The transverse-field Ising model on a 14-site fragment of the honeycomb lattice, at Γ = 1

With Pauli matrices on 14 sites, H = C − Γ Σ Xᵢ and C = Σ J ZᵢZⱼ over 15 bonds:
J = 1 on 1–2, 1–6, 2–7, 3–4, 3–8, 4–9, 5–6, 5–10, 6–11, 7–12, 8–13, 9–10, 9–14, 11–12, 13–14
Bound the lowest energy E₀.

Bounds are rounded outwards (lower ones down, upper ones up), and the values g(b) are rounded down before they are summed. Errors come from the printed bounds.

C is least, −15, in 2 configurations, such as {1,3,5,7,9,11,13} down. So −15 − 14×1 = −29 ≤ E₀ ≤ −15. Give each site half of its bonds' energy, of size at most ½Σ|J|. Xᵢ anticommutes with that, so E₀ ≥ −12×√(1² + 1²) − 2×√(1² + 1.5²) ≥ −20.577.

No off-diagonal element is positive, so E₀ ≥ min Hψ/ψ over configurations, for any ψ > 0 (Barta). Take ψ = r^(C/2) with r = 0.651. If flipping site i raises C by 2bᵢ, then Hψ/ψ = Σ g(bᵢ) with g(b) = −b/2 − 0.651ᵇ, which is at least −1.776 at b = 3, −1.424 at 2, −1.151 at 1, −1 at 0, −1.037 at −1, −1.36 at −2, −2.125 at −3. The worst configuration at each value of C:
C | configurations | down spins of the worst | Hψ/ψ
−15 | 2 | {1,3,5,7,9,11,13} | 2g(3) + 12g(2) ≥ −20.64
−13 | 6 | {2,3,6,9,12,13} | 2g(3) + 10g(2) + 2g(0) ≥ −19.792
−11 | 66 | {1,3,5,7,9,11} | 2g(3) + 9g(2) + 2g(0) + g(−2) ≥ −19.728
−9 | 182 | {1,3,5,7,11,13} | g(3) + 9g(2) + 3g(0) + g(−3) ≥ −19.717
−7 | 690 | {2,3,6,12,13} | g(3) + 8g(2) + 3g(0) + g(−2) + g(−3) ≥ −19.653
−5 | 1590 | {1,3,5,7,11} | g(3) + 7g(2) + 3g(0) + 2g(−2) + g(−3) ≥ −19.589
−3 | 2434 | {2,6,10,12} | g(3) + 7g(2) + g(−1) + 5g(−2) ≥ −19.581
−1 | 3222 | {1,5,7,11} | g(3) + 6g(2) + g(0) + 5g(−2) + g(−3) ≥ −20.245
1 | 3222 | {2,6,12} | g(3) + 5g(2) + g(0) + 6g(−2) + g(−3) ≥ −20.181
3 | 2434 | {1,7,11} | 5g(2) + g(1) + 7g(−2) + g(−3) ≥ −19.916
5 | 1590 | {1,5,6,7,11} | 3g(2) + 4g(0) + 5g(−2) + 2g(−3) ≥ −19.322
7 | 690 | {2,12} | 3g(2) + 2g(0) + 7g(−2) + 2g(−3) ≥ −20.042
9 | 182 | {1,2,5,6,7,11} | g(2) + 4g(0) + 7g(−2) + 2g(−3) ≥ −19.194
11 | 66 | {2} | g(2) + 2g(0) + 9g(−2) + 2g(−3) ≥ −19.914
13 | 6 | {1,2,5,6,7,11,12} | 2g(0) + 10g(−2) + 2g(−3) ≥ −19.85
15 | 2 | {} | 12g(−2) + 2g(−3) ≥ −20.57
So Barta's bound is E₀ ≥ −20.64.

The eigenvector certifies −18.54765 ≤ E₀ ≤ −18.54764. It has mean X ≈ 0.56, and weight ≈ 0.32 on the 2 minima of C. Optimized Barta and Rayleigh bounds, with sizes counted after symmetry, and errors from that upper end relative to the 3.54764 that it gains below −15:
  log ψ ∝ C (1 parameter): −20.628 (59%) and −17.975 (16%)
  a weight per bond (5 parameters): −20.530 (56%) and −17.982 (16%)
  + ZᵢZⱼ at distance 2 (11 parameters, 0.3 s): −19.261 (20%) and −18.371 (5.0%)
  + all ZᵢZⱼ (28 parameters, 0.4 s): −18.917 (10%) and −18.494 (1.5%)
  + any function of each bᵢ (29 parameters, 0.4 s): −18.862 (8.9%) and −18.501 (1.3%)
Minimizing ⟨H⟩ subject only to ⟨O†O⟩ ≥ 0 needs no enumeration. It gives −19.046 (14%; 89 moments) with O spanned by 1 and single Paulis, −19.046 (14%; 151 moments) with bond ZZ too and −18.645 (2.7%; 741 moments, 0.8 s) with all bond strings.

The two simple lower bounds at other fields, each retuned:
Γ | anticommutation ≥ | r | Barta ≥ | E₀ ≤
0.25 | −15.42 | 0.38 | −15.47 | −15.20
3 | −44.66 | 0.8496 | −44.67 | −43.26
10 | −140.83 | 0.9513 | −140.84 | −140.37